How a potential on O polarizes the rest of HOS⁺

HOS⁺ lies in the yz plane, with z pointing from O to S and H on the +y side. It has O–H = 1.00 Å, O–S = 1.55 Å and ∠HOS = 116°. Ĥ is the Coulomb Hamiltonian of 12 electrons (12 more are frozen) in 9 orbitals: 6a′² 7a′² 8a′² 9a′² 2a″² 10a′² of Hartree–Fock (RHF) in cc-pVDZ, and the 3 virtual combinations closest to the STO-3G space. Its rounded integrals define a finite-basis problem, not the continuum one. Energies are in Eh, with totals counted from E(RHF) = −472.557 Eh. The Fock levels are 6a′ −1.760 (73% on O), 7a′ −1.249 (56% on S), 8a′ −1.025 (58% on O), 9a′ −0.923 (58% on O), 2a″ −0.889 (81% on O), 10a′ −0.694 (88% on S), 3a″ −0.283 (81% on S), 11a′ 0.033 (58% on S) and 12a′ 0.223 (58% on H). Percentages are uncertified weights of orbitals on atoms and, below, of vectors in excitations i → a of the RHF determinant (only the largest are listed).

ψ is the lowest of 1316 ¹A′ states (in Cs), with energy E₀. Let O_b be the number of valence electrons on atom b, in Löwdin-orthogonalized projections of the valence STO-3G functions. Adding −εO_a to Ĥ, where a is O, changes ⟨O_b⟩ by εR_b to first order. Bound R_b, first when b is H. Bounds are rounded outwards. Widths are taken from the printed bounds; other table entries, intermediate steps and diagnostics use unrounded values.

As an exception, the self-response's ratio to the uncoupled one comes from the printed numbers. Its range is rounded outwards.

R_b = 2⟨f|K⁻¹|g⟩, where K = Ĥ − E₀, and f and g are the parts of O_aψ and O_bψ orthogonal to ψ. An untimed diagonalization, then verified, supplies ψ and the gap in K ⪰ Δ for each symmetry in which f has a part:
symmetry | states | lowest state | Δ | f consists of | ‖f‖ | ‖g‖ | ⟨f, g⟩
¹A′ | 1315 | 92% 10a′² → 3a″² | 0.122 | 22% 6a′ → 11a′ and 21% 2a″ → 3a″ | 0.8841 | 0.6068 | −0.3122

For any x and y, with residuals r = f − Kx and s = g − Ky, J = ⟨f, y⟩ + ⟨x, s⟩ is off by ⟨r|K⁻¹|s⟩. As ‖2K⁻¹ − 1/Δ‖ ≤ 1/Δ, R_b lies in 2J + (⟨r, s⟩ ± ‖r‖‖s‖)/Δ (Barnsley–Robinson). With x = y = 0 this is (−0.3122 ± 0.8841×0.6068)/0.122 ≈ [−6.96, 1.84]. Taking x = f/ω, with f's mean excitation energy ω = 1.13, and y likewise, gives −0.4678 + (−0.01251 ± 0.2910×0.1911)/0.122 ≈ [−1.03, −0.11]. Later rows make J stationary in larger spaces: the span of O_cψ over all atoms c, or excitations of the determinant. Widths are relative to the uncertified R_b = −0.448.
x and y | dimension | ms | 2J | centre shift | ± | R_b | relative width | R_a
x = y = 0 | 0 | 6 | 0 | −2.559 | 4.397 | [−6.96, 1.84] | 1960% | [0.00, 12.82]
x ∝ f, y ∝ g | 1 | 10 | −0.468 | −0.103 | 0.456 | [−1.03, −0.11] | 205% | [1.38, 2.77]
span of all O_cψ | 2 | 9 | −0.457 | −0.019 | 0.45 | [−0.93, −0.02] | 203% | [1.40, 2.82]
singles | 11 | 23 | −0.362 | −0.908 | 2.065 | [−3.34, 0.80] | 924% | [1.18, 9.47]
up to doubles | 105 | 24 | −0.355 | −0.938 | 1.548 | [−2.85, 0.26] | 694% | [1.37, 7.51]
up to triples | 395 | 25 | −0.437 | −0.196 | 0.34 | [−0.98, −0.29] | 154% | [1.64, 3.62]
up to quadruples | 890 | 63 | −0.4465 | −0.0273 | 0.0359 | [−0.510, −0.437] | 16% | [1.71, 1.88]
up to quintuples | 1215 | 110 | −0.448 | −0.006 | 0.0066 | [−0.461, −0.447] | 3.1% | [1.714, 1.767]

2J is no bound off the diagonal: it is too high in the row 'singles' and too low in 'x ∝ f, y ∝ g'. The 2 vectors made from the correlated ψ give an interval 3.4 times narrower than the 105 excitations of the determinant.

For all atoms, beside the uncertified sum over uncoupled RHF orbitals:
b | bonds from O | ⟨f, g⟩ | uncoupled | x ∝ f, y ∝ g | span of all O_cψ | up to quintuples | first of all the trial spaces to fix the sign
O | 0 | 0.7816 | 2.331 | [1.38, 2.77] | [1.40, 2.82] | [1.714, 1.767] | x ∝ f, y ∝ g
S | 1 | −0.4694 | −1.734 | [−2.43, −0.76] | [−2.46, −0.81] | [−1.307, −1.266] | x ∝ f, y ∝ g
H | 1 | −0.3122 | −0.597 | [−1.03, −0.11] | [−0.93, −0.02] | [−0.461, −0.447] | x ∝ f, y ∝ g

The signs provably alternate with the number of bonds. By the best bounds on R_a, the self-response is 0.73 to 0.76 times the uncoupled one.